Sturmian bounds for H₇⁶⁺ as a piece of the face-centred cubic lattice

Nuclei 1–7, each of charge 1, are fixed at (0,0,0), (1,1,0), (1,1,2), (1,2,1), (2,0,0), (2,1,1) and (3,2,1), in units of 1/√2. An electron in ℝ³, at distances r₁, …, r₇ from them, has H = −½Δ − 1/r₁ − … − 1/r₇ in atomic units. We enclose its ground energy E.

Bounds are rounded outwards (lower ones down, upper ones up), and the ratios Mv/v up for E's lower bound and down for its upper one. Gaps and percentages of −E come from the printed bounds.

The point group is C₁, and no two sites are equivalent. The table gives the distances Rᵢⱼ, the potential of the other charges Zⱼ, and ⟨H⟩ (rounded up) in each nucleus's own 1s orbital. Distances, overlaps and matrices are shown rounded, but used unrounded.
site | to 1 | to 2 | to 3 | to 4 | to 5 | to 6 | to 7 | Σ Zⱼ/Rᵢⱼ | 1s energy
1 | 0 | 1 | 1.73 | 1.73 | 1.41 | 1.73 | 2.65 | 3.82 | −3.79
2 | 1 | 0 | 1.41 | 1 | 1 | 1 | 1.73 | 5.28 | −4.55
3 | 1.73 | 1.41 | 0 | 1 | 1.73 | 1 | 1.73 | 4.44 | −4.14
4 | 1.73 | 1 | 1 | 0 | 1.73 | 1 | 1.41 | 4.86 | −4.35
5 | 1.41 | 1 | 1.73 | 1.73 | 0 | 1 | 1.73 | 4.44 | −4.14
6 | 1.73 | 1 | 1 | 1 | 1 | 0 | 1 | 5.58 | −4.67
7 | 2.65 | 1.73 | 1.73 | 1.41 | 1.73 | 1 | 0 | 3.82 | −3.79
Site 6 gives E ≤ −4.67, and merging all 7 units of charge gives E ≥ −24.5.

In the inner product of −½Δ + k²/2, k/rᵢ = Σₙ Pᵢₙ/n, where Pᵢₙ projects on the n² Sturmians of shell n about site i (hydrogen orbitals, all with exponent k). So H ≥ −k²/2 exactly when K = Σ ZᵢPᵢₙ/n is at most k (Birman–Schwinger). Past shell N, replacing 1/n by 1/(N+1) raises K and gives a lower bound on E, while replacing it by 0 gives an upper bound. As Σₙ Pᵢₙ = 1, either leaves a finite matrix.

For N = 1, K ≤ 3.5 + ½Σ ZᵢPᵢ₁, and that sum's nonzero eigenvalues are those of Mᵢⱼ = S(Rᵢⱼ)Zⱼ, with the overlap S(R) = (1+kR)e^(−kR). For a positive v, the top one lies between the least and greatest (Mv)ᵢ/vᵢ (Collatz–Wielandt). At k = 4.2, S(1) = 0.078, S(1.41) = 0.018, S(1.73) = 0.0057 and the rest are under 0.0005. Here are M and a v:
M | 1 | 2 | 3 | 4 | 5 | 6 | 7 | v | Mv/v
1 | 1 | 0.078 | 0.006 | 0.006 | 0.018 | 0.006 | <0.001 | 1 | 1.114
2 | 0.078 | 1 | 0.018 | 0.078 | 0.078 | 0.078 | 0.006 | 1 | 1.336
3 | 0.006 | 0.018 | 1 | 0.078 | 0.006 | 0.078 | 0.006 | 1 | 1.192
4 | 0.006 | 0.078 | 0.078 | 1 | 0.006 | 0.078 | 0.018 | 1 | 1.264
5 | 0.018 | 0.078 | 0.006 | 0.006 | 1 | 0.078 | 0.006 | 1 | 1.192
6 | 0.006 | 0.078 | 0.078 | 0.078 | 0.078 | 1 | 0.078 | 1 | 1.396
7 | <0.001 | 0.006 | 0.006 | 0.018 | 0.006 | 0.078 | 1 | 1 | 1.114
So K ≤ 3.5 + 1.396/2 ≤ 4.2, and E ≥ −8.82.
For the upper bound, K ≥ Σ ZᵢPᵢ₁. At k = 2.25, S(1) = 0.343, S(1.41) = 0.174, S(1.73) = 0.099 and S(2.65) = 0.018. Here are M and a v:
M | 1 | 2 | 3 | 4 | 5 | 6 | 7 | v | Mv/v
1 | 1 | 0.343 | 0.099 | 0.099 | 0.174 | 0.099 | 0.018 | 4 | 2.399
2 | 0.343 | 1 | 0.174 | 0.343 | 0.343 | 0.343 | 0.099 | 7 | 2.428
3 | 0.099 | 0.174 | 1 | 0.343 | 0.099 | 0.343 | 0.099 | 6 | 2.290
4 | 0.099 | 0.343 | 0.343 | 1 | 0.099 | 0.343 | 0.174 | 7 | 2.268
5 | 0.174 | 0.343 | 0.099 | 0.099 | 1 | 0.343 | 0.099 | 6 | 2.253
6 | 0.099 | 0.343 | 0.343 | 0.343 | 0.343 | 1 | 0.343 | 8 | 2.334
7 | 0.018 | 0.099 | 0.099 | 0.174 | 0.099 | 0.343 | 1 | 4 | 2.479
So K reaches 2.253 ≥ 2.25, and E ≤ −2.53125.

More shells, with k tuned, give these bounds in interval arithmetic.
N | functions | tail 7/(N+1) | lower | upper | gap/(−E) | time
1 | 7 | 7/2 | −8.57 | −2.62 | 101% | 40 ms
2 | 35 | 7/3 | −6.27 | −4.30 | 34% | 30 ms
3 | 98 | 7/4 | −5.96 | −5.37 | 10% | 40 ms
4 | 210 | 7/5 | −5.91 | −5.77 | 2.4% | 60 ms
6 | 637 | 1 | −5.890 | −5.866 | 0.41% | 0.2 s
8 | 1428 | 7/9 | −5.885 | −5.874 | 0.19% | 2.7 s
9 | 1995 | 7/10 | −5.8838 | −5.8762 | 0.13% | 8.1 s
From N = 6 to 9 the gap falls like N^−2.8. The upper bound passes site 6's −4.67 by N = 3. An uncertified Ritz calculation in 337 Gaussians gives −5.8809.

A cut only misprices the weight beyond it. Here, uncertified, are the N = 9 trial state's weights ⟨Pᵢₙ⟩ in percent, the Gaussians' ⟨1/rᵢ⟩ = −∂E/∂Zᵢ, and the same derivative of the N = 2 lower bound.
site | n=1 | 2 | 3 | 4 | 5 | n>5 | ⟨1/rᵢ⟩ | at N=2
1 | 3.9 | 17.2 | 35.7 | 30.1 | 9.3 | 3.8 | 0.742 | 0.964
2 | 30.4 | 43.3 | 22.2 | 2.9 | 0.5 | 0.7 | 1.31 | 1.49
3 | 12.8 | 34.7 | 38.0 | 12.0 | 1.1 | 1.4 | 0.999 | 1.19
4 | 21.4 | 42.0 | 29.7 | 5.1 | 0.9 | 0.9 | 1.16 | 1.37
5 | 12.2 | 33.3 | 37.6 | 13.7 | 1.7 | 1.5 | 0.981 | 1.16
6 | 40.2 | 43.5 | 14.1 | 1.2 | 0.4 | 0.6 | 1.45 | 1.65
7 | 4.5 | 19.5 | 38.3 | 28.6 | 6.6 | 2.5 | 0.774 | 0.986
So ⟨−½Δ⟩ ≈ −5.881 + 0.742 + 1.31 + 0.999 + 1.16 + 0.981 + 1.45 + 0.774 ≈ 1.5. Cutting only some sites from 6 shells to 2 drops the lower bound from −5.890 to −5.998 for {1} (1.8% of −E), −5.981 for {7} (1.5%), −5.931 for {5} (0.70%), −5.925 for {3} (0.60%), −5.909 for {4} (0.32%), −5.902 for {2} (0.20%) and −5.898 for {6} (0.14%).

Taking one nucleus away, with the others fixed, releases its repulsion less the rise in E:
removed | N | new E | repulsion lost | net energy released
1 | 7 | [−5.192, −5.180] | [3.8171, 3.8172] | [3.113, 3.133]
2 | 7 | [−4.746, −4.732] | [5.2844, 5.2845] | [4.132, 4.155]
3 | 9 | [−4.9790, −4.9721] | [4.4391, 4.4392] | [3.527, 3.542]
4 | 7 | [−4.855, −4.841] | [4.8618, 4.8619] | [3.819, 3.841]
5 | 7 | [−5.001, −4.988] | [4.4391, 4.4392] | [3.543, 3.564]
6 | 7 | [−4.623, −4.608] | [5.5773, 5.5774] | [4.301, 4.325]
7 | 7 | [−5.163, −5.150] | [3.8171, 3.8172] | [3.083, 3.104]
Losing nucleus 6 provably releases most among these.